Torsional levels of ditellane

Let φ be the H–Te–Te–H dihedral angle of ditellane (SMILES [TeH][TeH]). In cm⁻¹, on 2π-periodic functions,

H = −F d²/dφ² + V, F = 12.2, V = 943 + 146 cos φ + 928 cos 2φ + 54 cos 3φ − 14 cos 4φ.

V was fitted to CCSD(T)/def2-TZVPP energies along a relaxed scan (rms error 2 cm⁻¹), and F to the inverse reduced moment of inertia; the rounded numbers define H. Let E₀ < E₁ < … be the levels whose states are even in φ. Bound the ground level E₀ and the spacings above it, and find what they prove about the shape of ditellane. All claims are about this model, not about experiment.

Bounds, including derived ones, the tabulated min U and any figure marked "at least", are rounded outwards (lower ones down, upper ones up). Percentages come from the printed numbers.

Between 0° and 180°, V peaks at 0° (2057.0) and 180° (1657.0). The well at 90° has V = 0.97 and V″ = 3941.2, so its harmonic quantum is √(2·12.2·3941.2) = 310.11 and its harmonic ground level 156.03.

For any S(φ), Barta's inequality with exp S gives E₀ ≥ min U, where U = V − 12.2(S″ + S′²). A cosine series S makes U a polynomial in cos φ, whose minimum is checked by Sturm's theorem.

S = 0.025 cos φ − 3.036 cos 2φ gives U ≈ 718.09 + 148.16 cos φ + 779.85 cos 2φ + 52.15 cos 3φ + 210.90 cos 4φ, with the minima 146.49 at 80° and 146.49 at 103°.

S = −0.163 cos φ − 3.04 cos 2φ − 0.054 cos 3φ gives a U with the minima 146.71 at 79° and 146.78 at 102°.

S = −0.17424 cos φ − 3.82406 cos 2φ − 0.05767 cos 3φ − 0.1835 cos 4φ gives a U with the minima 151.795 at 71°, 151.791 at 91° and 151.796 at 110°.

cosines in S | best min U found | distance to the upper bound 152.304029, relative to the zero-point energy 151 | time
1 | 0.9 | 100% | 60 ms
2 | 146.4 | 3.9% | 100 ms
3 | 146.7 | 3.7% | 100 ms
4 | 151.79 | 0.34% | 200 ms
6 | 152.234 | 0.046% | 300 ms
8 | 152.291 | 0.0086% | 400 ms
12 | 152.30322 | 0.00054% | 1.3 s

Excited levels need another argument. Keep cos mφ for m ≤ M. Within the omitted waves H ≥ 12.2m², and only the first 4 of them couple back, so a finite matrix bounds every level from below. That floor passes E₁ only from m ≈ √(447.1/12.2) = 6.1. The upper ends are Ritz values, and the results after this table use M = 20.

M | E₀ | E₁ | time
4 | [31, 184] | [72, 736] | 6 ms
8 | [151.92, 152.72] | [421, 460] | 9 ms
12 | [152.3037, 152.3049] | [447.03, 447.14] | 10 ms
16 | [152.304028, 152.304030] | [447.074679, 447.074735] | 10 ms
20 | [152.304028, 152.304029] | [447.074692, 447.074693] | 10 ms

In this table Barta's bound with 4 cosines is passed at M = 8. The lowest harmonic level, 156.03, is too high by at least 3.7.

With E₁ in [447.074692, 447.074693], the spacing E₁ − E₀ is 294.77 to 294.78. The same truncation works in the other sector, where the bounds are subtracted before rounding. Among sin mφ, the lowest level is 1.206×10⁻⁷ to 1.227×10⁻⁷ above E₀. E₀ is about 1504.7 below the lowest peak, at 180°.

Gaps and ratios use the printed bounds unless stated. Intermediate decimals and uncertified values are each rounded from full precision, but the harmonic levels use the printed ones.